17 particles with the Gaussian core exp(−2r²) in a periodic 2D cell

17 identical classical particles lie in a periodic cell of area 17, which is a √3 : 2 rectangle. They and their images interact by v(r) = exp(−2r²). Enclose e₀, the least value of the energy per particle e.

Bounds, including those on the frustration, are rounded outwards (lower ones down, upper ones up). Gaps come from the printed bounds.

The edges are 3.837, 4.431, and the wave exp(2πik·x) with indices (n₁ n₂) has k² = q/58.89, where q = 4n₁² + 3n₂². Take Ewald's split v = s + w with w = v and s = 0, as this Gaussian is wide, and let a hat denote the Fourier transform. Then e = b + ½ Σ s(r) + ½ Σ m ŵ(k). The first sum is over a particle's partners and images, averaged over particles, and the second over k ≠ 0, with m = |Σ exp(2πik·x)|²/289. The constant is b = [ŵ(0) − w(0)]/2 = 0.285398. Both sums are nonnegative, so e₀ ≥ 0.2853.

A Bravais lattice fits if its reciprocal basis has integer indices with determinant ±17. The best found are:
basis | q | first three r (partners) | ½ Σ m ŵ | e, at most
(1 4) (4 −1) | 52, 67 | 0.94 (2), 1.067 (2), 1.373 (2) | 0.02603 | 0.31143
(3 −2) (1 5) | 48, 79 | 0.903 (2), 1.158 (2), 1.243 (2) | 0.0310 | 0.3164
(2 −3) (3 4) | 43, 84 | 0.855 (2), 1.194 (2), 1.323 (2) | 0.04444 | 0.3299
(3 1) (2 −5) | 39, 91 | 0.814 (2), 1.243 (2), 1.379 (2) | 0.06072 | 0.3462
The best of 304 numerical descents is lower by 0.00478. A particle's nearest partners average 0.12 at 0.90, 0.24 at 0.92, 0.24 at 0.97, 0.47 at 0.99–1.00, 1.18 at 1.01–1.04 and 0.71 at 1.05–1.06, and its verified energy gives e₀ ≤ 0.30665.

Following Delsarte and Yudin, move a function g(x) = Σ g_k cos(2πk·x)/17 from the first sum to the second. Both stay nonnegative if g lies below s summed over images and g_k ≥ −ŵ(k), and the bound rises by [g₀ − g(0)]/2. Linear programs find g, and Taylor bounds on boxes prove the inequality. Gaps are relative to the 0.0213 between b and the upper bound. Unused waves have g_k = 0, so their ½ Σ m ŵ is dropped, which is listed for the best trial on the same scale. The relaxed (dual) optimum can give an unused wave an impossible m ≤ −0.002, and the first with k² < 5.5 is named.
q up to | waves | lower bound | gap | dropped | violated | seconds
19 | 20 | no gain | – | 92% | m(0 5) = −0.0033 | 0.04
39 | 36 | no gain | – | 91% | m(3 5) = −0.012 | 0.04
64 | 60 | 0.2924 | 67% | 7.7% | m(2 5) = −0.13 | 0.3
127 | 118 | 0.30184 | 23% | under 0.1% | m(4 5) = −0.19 | 0.3
196 | 178 | 0.30217 | 21% | under 0.1% | m(3 8) = −0.10 | 0.6
292 | 266 | 0.30217 | 21% | under 0.1% | m(0 10) = −0.070 | 0.6
So 0.30217 ≤ e₀ ≤ 0.30665.

Some waves of the best certificate, with m averaged over those related by symmetry (uncertified; 0 means zero within the solvers' tolerance):
indices | number | q | k | ŵ | ŵ + g_k | m, relaxed | m, trial
(0 1) | 2 | 3 | 0.226 | 1.22 | 1.10 | 0 | 5×10⁻⁵
(1 0) | 2 | 4 | 0.261 | 1.12 | 1.01 | 0 | 6×10⁻⁶
(1 1) | 4 | 7 | 0.345 | 0.874 | 0.772 | 0 | 7×10⁻⁵
(1 2) | 4 | 16 | 0.521 | 0.411 | 0.338 | 0 | 0.0018
(1 3) | 4 | 31 | 0.726 | 0.117 | 0.0760 | 0 | 0.0010
(3 0) | 2 | 36 | 0.782 | 0.0769 | 0.0462 | 0 | 2×10⁻⁵
(3 1) | 4 | 39 | 0.814 | 0.0598 | 0.0315 | 0 | 0.0001
(2 3) | 4 | 43 | 0.855 | 0.0428 | 0.0186 | 0 | 0.0032
(0 4) | 2 | 48 | 0.903 | 0.0281 | 0.00787 | 0 | 5×10⁻⁶
(3 2) | 4 | 48 | 0.903 | 0.0281 | 0.00846 | 0 | 0.047
(1 4) | 4 | 52 | 0.940 | 0.0201 | 0.00379 | 0 | 6×10⁻⁶
(3 3) | 4 | 63 | 1.034 | 0.00801 | 0 | 0.20 | 0.10
(2 4) | 4 | 64 | 1.042 | 0.00736 | 0 | 0.46 | 0.69
(4 0) | 2 | 64 | 1.042 | 0.00736 | 0 | 0.32 | 0.41
(4 1) | 4 | 67 | 1.067 | 0.00573 | 0 | 0.18 | 0.10
(0 5) | 2 | 75 | 1.129 | 0.00293 | 0 | 0.25 | 3×10⁻⁵
(4 2) | 4 | 76 | 1.136 | 0.00269 | 0 | 0.18 | 0.019
(1 5) | 4 | 79 | 1.158 | 0.00209 | 0 | 0.15 | 0.0021
(3 4) | 4 | 84 | 1.194 | 0.00138 | 0 | 0.071 | 0.019
(2 5) | 4 | 91 | 1.243 | 0.000766 | 0 | 0.0046 | 0.14
(4 3) | 4 | 91 | 1.243 | 0.000766 | 0.00059 | 0 | 0.0014
Over all waves, and from unrounded values, the trial's ½ Σ (ŵ + g_k) m is 70% of the gap, with 27% from (1 2), and its pairs' s − g is the rest.

The infinite triangular crystal has e = 0.301194. This cell provably frustrates it, by between 0.00097 and 0.0055 per particle.